Cutting the cation of 4,4′-bipyridine into fragments: lower bounds in the Hubbard model

The neutral parent is C₁₀H₈N₂, with the SMILES c1cc(-c2ccncc2)ccn1. Its 12 heavy atoms, numbered in that order, have one π orbital each, and the 13 bonds are 1–2–…–9, 10–11–12, 1–12, 3–10 and 4–9. The Hamiltonian is H = −t Σ hᵢⱼ + Σ εᵢnᵢ + U Σ nᵢ↑nᵢ↓, where hᵢⱼ = Σσ (c†ᵢσ cⱼσ + h.c.) hops along a bond. Here t = 1 and U = 3, so energies are in units of t. The site energy εᵢ is −0.5 on nitrogens 7 and 12, and 0 elsewhere.

We bound E₀, the lowest energy of this finite lattice model with 11 π electrons, using interacting pieces of at most six atoms.

Bounds are rounded outwards (lower ones down, upper ones up), unless marked “about”. Gaps and percentages come from the printed numbers.

From above, the best determinant found gives −9.442 and a Lanczos vector of spin 1/2 over 731,808 determinants gives E₀ ≤ −10.807, with a hopping energy of −14.0. For a lower bound, put xᵢ = nᵢ − 1 and qᵢ = xᵢ²/2. Since Σxᵢ = −1, the on-site terms equal 3Σqᵢ − 0.5x₇ − 0.5x₁₂ − 2.5, and any multiple μ(Σxᵢ + 1) can be subtracted. If H is cut into pieces, E₀ is at least the sum of their lowest eigenvalues, each taken over all electron numbers N and spins S (Anderson's bound).

Start with the stars (an atom and its neighbours). Each term is shared equally among those of the 12 pieces that contain it. Here μ = −0.6, which leaves a constant of −1.9. Like pieces share a row.

piece | how many | N, S | energy ≥
−0.5(h₁₂ + h₂₃) + q₁ + q₂ + 0.75q₃ + 0.2(x₁ + x₂) + 0.15x₃ | 4 | 3, 1/2 | −0.940
−0.5(h₁₂ + h₁,₁₂) + q₁ + q₂ + q₁₂ + 0.2(x₁ + x₂) + (1/30)x₁₂ | 4 | 3, 1/2 | −0.915
−0.5(h₁,₁₂ + h₁₁,₁₂) + q₁ + q₁₁ + q₁₂ + 0.2(x₁ + x₁₁) + (1/30)x₁₂ | 2 | 3, 1/2 | −0.915
−0.5(h₂₃ + h₃₄ + h₃,₁₀) + q₂ + q₁₀ + 0.75(q₃ + q₄) + 0.2(x₂ + x₁₀) + 0.15(x₃ + x₄) | 2 | 4, 1 | −1.244

So E₀ ≥ −1.9 − 4×0.940 − 4×0.915 − 2×0.915 − 2×1.244 = −13.638. The pieces' ground states disagree: ⟨h₂₃⟩ is 1.07 in {2, 3, 4, 10} but 1.37 in {1, 2, 3} (the symmetry-averaged trial state has 0.92), and ⟨q₃⟩ is 0.105 in {3, 4, 5, 9} but 0.199 in {2, 3, 4, 10} (the trial state has 0.188). Moving a little of a term to the piece where it contributes the higher energy raises the sum.

The next table tunes the shares, then adds a free-electron piece that spans the whole graph (its minimum is −Σ|one-electron levels|), and then lets overlapping pieces trade terms Sᵢ·Sⱼ, xᵢxⱼ and longer hops that cancel in the sum. Each entry has its own tuned μ. A linking piece is a bond that those rings miss, with its neighbours if that makes at most six.

pieces | how many | atoms in each | equal | tuned | free piece | trades | gap/hopping energy | seconds
bonds | 13 | 2 | −18.862 | −18.713 | −14.797 | −14.797 | 29% | 0.8
stars | 12 | 3–4 | −13.434 | −12.731 | −12.709 | −12.329 | 11% | 1.5
connected triples | 16 | 3 | −14.085 | −13.564 | −13.093 | −12.624 | 13% | 1.6
hexagons with linking pieces | 3 | 6 | −11.713 | −11.296 | −11.296 | −11.166 | 2.6% | 12
connected sets of four | 22 | 4 | −13.854 | −12.279 | −12.277 | −11.893 | 7.8% | 4.1
bonds with all their neighbours | 13 | 4–6 | −13.363 | −12.172 | −12.172 | −11.740 | 6.7% | 14

For the hexagons with linking pieces, the three steps remove 46%, 0% and 14% of the equal shares' gap. Without the free piece, the tuned bonds do worse than simply dropping U, which gives about −16.62.

Here is a whole certificate on the hexagons with linking pieces, with the shares from the column “trades” rounded. Here μ = −1.11, which leaves a constant of −1.39. Copies are images under the symmetries of H. A piece's slack is its mean in the symmetry-averaged trial state less its bound.

piece | copies | N, S | energy ≥ | slack
−(h₁₂ + h₁,₁₂ + h₁₀,₁₁ + h₁₁,₁₂) − 0.01(h₁₃ + h₃,₁₁ + h₃,₁₂) − 0.53(h₂₃ + h₃,₁₀) − 0.17h₂,₁₀ + 0.01(h₂,₁₂ + h₁₀,₁₂) + 3(q₁ + q₁₁ + q₁₂) + 2.86(q₂ + q₁₀) + 1.03q₃ + 1.11(x₁ + x₁₁) + 0.94(x₂ + x₁₀) + 0.4x₃ + 0.61x₁₂ + 0.03(x₂x₃ + x₃x₁₀) + 0.08x₂x₁₀ − 0.19(S₂·S₃ + S₃·S₁₀) − 0.03S₂·S₁₀ | 2 | 6, 0 | −3.621 | 0.073
−0.43(h₂₃ + h₃,₁₀ + h₄₅ + h₄₉) − 0.02(h₂₅ + h₂₉ + h₅,₁₀ + h₉,₁₀) + 0.14(h₂,₁₀ + h₅₉) − 0.97h₃₄ + 0.14(q₂ + q₅ + q₉ + q₁₀) + 1.97(q₃ + q₄) + 0.14(x₂ + x₅ + x₉ + x₁₀) + 0.66(x₃ + x₄) − 0.03(x₂x₃ + x₃x₁₀ + x₄x₅ + x₄x₉) − 0.08(x₂x₁₀ + x₅x₉) + 0.19(S₂·S₃ + S₃·S₁₀ + S₄·S₅ + S₄·S₉) + 0.03(S₂·S₁₀ + S₅·S₉) | 1 | 4, 0 | −2.296 | 0.205
0.01(h₁₃ + h₃,₁₁ + h₃,₁₂ + h₄₆ + h₄₇ + h₄₈) − 0.04(h₂₃ + h₃,₁₀ + h₄₅ + h₄₉) + 0.02(h₂₅ + h₂₉ + h₅,₁₀ + h₉,₁₀) + 0.03(h₂,₁₀ + h₅₉) − 0.01(h₂,₁₂ + h₅₇ + h₇₉ + h₁₀,₁₂) − 0.03h₃₄ + 0.03(x₂ + x₅ + x₉ + x₁₀) + 0.05(x₃ + x₄) | 1 | free | −0.307 | 0.077

So E₀ ≥ −1.39 − 2×3.621 − 2.296 − 0.307 = −11.235. The slacks of all copies add up to 0.428, which is this certificate's gap, and 48% of that lies in the piece on {2, 3, 4, 5, 9, 10}. The best entry in the table of all the cuts gives −11.166 ≤ E₀ ≤ −10.807.